Building the Kantorovich potential of four atoms on 9 sites of a kagome lattice

A finite lattice model has four atoms, at most one per site. Along two unit vectors at 60°, the sites are A (3,0), B (1,1), C (3,1), D (0,2), E (1,2), F (2,2), G (1,3), H (3,3), J (0,4):

      A
   B   C
  D E F
     G   H
    J

The soft-core pair energy 200/(1 + r⁶/8) is rounded to w = 178, 46, 22, 5, 2, 1, 1 at squared distances r² = 1, 3, 4, 7, 9, 12, 13. The mean occupations are ρ = A 0.2, B 0.3, C 0.3, D 0.4, E 0.5, F 0.4, G 0.7, H 0.3, J 0.9. A plan is a mixture of configurations (lists of occupied sites) with these means, and V is the least mean repulsion of any plan. No quantum state with these occupations has less.

The pair energies are
   B   C   D   E   F   G  H   J
A 46 178   5  22  46   5  2   1
B     22 178 178  46  22  1   5
C          5  46 178  22 22   2
D            178  22  46  1  22
E                178 178  5  46
F                    178 46  22
G                        22 178
H                             5

Given any potential u on the sites, call a configuration's repulsion minus its sum of u its net energy. If c is the lowest of the 126 net energies, averaging gives V ≥ c + Σ u_i ρ_i. Start from the Hartree potential Σ_{j≠i} w_ij ρ_j, rounded: u = A 104, B 215, C 162, D 206, E 382, F 332, G 360, H 49, J 169. The lowest is ADFG, with c = 302 − 104 − 206 − 332 − 360 = −700, so V ≥ −700 + 958.9 = 258.9.

If every lowest configuration has at most k atoms in a set S, but ρ(S) > k, raising u on S by δ gains δ(ρ(S) − k), until a fuller configuration ties. Each step scans many sets for an S with a large gain. It lists the configurations that are lowest, then one that ties with them soonest and its present net energy.
1. S = BDEGJ has ρ = 2.8 but gets 2 from ADFG. BCGJ has 3 there, at 251 − 215 − 162 − 360 − 169 = −655, so δ = 45. Now u = (104, 260, 162, 251, 427, 332, 405, 49, 214), c = −790, V ≥ 294.9.
2. S = EFGHJ has ρ = 2.8 but gets 2 from ADFG, BCGJ. AEFJ has 3 there, at 315 − 104 − 427 − 332 − 214 = −762, so δ = 28. Now u = (104, 260, 162, 251, 455, 360, 433, 77, 242), c = −846, V ≥ 317.3.
3. S = DGHJ has ρ = 2.3 but gets at most 2 from ADFG, AEFJ, BCGJ. DFGJ has 3 there, at 468 − 251 − 360 − 433 − 242 = −818, so δ = 28. Now u = (104, 260, 162, 279, 455, 360, 461, 105, 270), c = −902, V ≥ 325.7.
4. S = EGHJ has ρ = 2.4 but gets at most 2 from ADFG, BCGJ, DFGJ. AEGH has 3 there, at 234 − 104 − 455 − 461 − 105 = −891, so δ = 11. Now u = (104, 260, 162, 279, 466, 360, 472, 116, 281), c = −924, V ≥ 330.1.
5. S = AJ has ρ = 1.1 but gets 1 from AEGH, BCGJ, DFGJ. ADFJ has 2 there, at 118 − 104 − 279 − 360 − 281 = −906, so δ = 18. Now u = (122, 260, 162, 279, 466, 360, 472, 116, 299), c = −942, V ≥ 331.9.
6. S = BDEGHJ has ρ = 3.1 but gets at most 3 from ADFJ, AEGH, BCGJ, DFGJ. EGHJ has 4 there, at 434 − 466 − 472 − 116 − 299 = −919, so δ = 23. Now u = (122, 283, 162, 302, 489, 360, 495, 139, 322), c = −1011, V ≥ 334.2.
7. S = ABDEJ has ρ = 2.3 but gets 2 from AEGH, BCGJ, DFGJ, EGHJ. DEFJ has 3 there, at 468 − 302 − 489 − 360 − 322 = −1005, so δ = 6. Now u = (128, 289, 162, 308, 495, 360, 495, 139, 328), c = −1023, V ≥ 336.
8. S = AJ has ρ = 1.1 but gets 1 from AEGH, BCGJ, DEFJ, DFGJ, EGHJ. AEGJ has 2 there, at 430 − 128 − 495 − 495 − 328 = −1016, so δ = 7. Now u = (135, 289, 162, 308, 495, 360, 495, 139, 335), c = −1030, V ≥ 336.7.
9. S = ABDHJ has ρ = 2.1 but gets 2 from AEGH, AEGJ, BCGJ, DEFJ, DFGJ, EGHJ. BGHJ has 3 there, at 233 − 289 − 495 − 139 − 335 = −1025, so δ = 5. Now u = (140, 294, 162, 313, 495, 360, 495, 144, 340), c = −1040, V ≥ 337.2.
10. S = ACDHJ has ρ = 2.1 but gets 2 from AEGH, AEGJ, BCGJ, BGHJ, DEFJ, DFGJ, EGHJ. DFHJ has 3 there, at 118 − 313 − 360 − 144 − 340 = −1039, so δ = 1. Now u = (141, 294, 163, 314, 495, 360, 495, 145, 341), c = −1042, V ≥ 337.3.

The lowest configurations can now be mixed into ρ, and such a plan attains the bound:
probability | configuration | repulsion | sum of u
0.3 | BCGJ | 22 + 22 + 5 + 22 + 2 + 178 = 251 | 1293
0.2 | DEFJ | 178 + 22 + 22 + 178 + 46 + 22 = 468 | 1510
0.1 | AEGH | 22 + 5 + 2 + 178 + 5 + 22 = 234 | 1276
0.1 | AEGJ | 22 + 5 + 1 + 178 + 46 + 178 = 430 | 1472
0.1 | DFGJ | 22 + 46 + 22 + 178 + 22 + 178 = 468 | 1510
0.1 | DFHJ | 22 + 1 + 22 + 46 + 22 + 5 = 118 | 1160
0.1 | EGHJ | 178 + 5 + 46 + 22 + 178 + 5 = 434 | 1476
Hence V = 0.3·251 + 0.2·468 + 0.1·234 + 0.1·430 + 0.1·468 + 0.1·118 + 0.1·434 = 337.3, which is 141.82 below the mean field, Σ_{i<j} w_ij ρ_i ρ_j = 479.12. Relative to that 141.82, the gap was 55% initially, 14% after step 2, 3.8% after step 5, 0.42% after step 8 and 0.071% after step 9.

Other starting points would have given:
trial potential | u, rounded | lowest | V ≥ | gap
zero | 0, 0, 0, 0, 0, 0, 0, 0, 0 | ADHJ | 36 | 212%
the Fermi–Amaldi potential, 3/4 of Σ_{j≠i} w_ij ρ_j | 78, 161, 122, 155, 286, 249, 270, 36, 127 | ADFJ | 228.2 | 77%
the potential of ρ less the one unit of charge nearest the site (its own first) | 27, 90, 51, 99, 293, 226, 306, 24, 151 | AEGH | 265.5 | 51%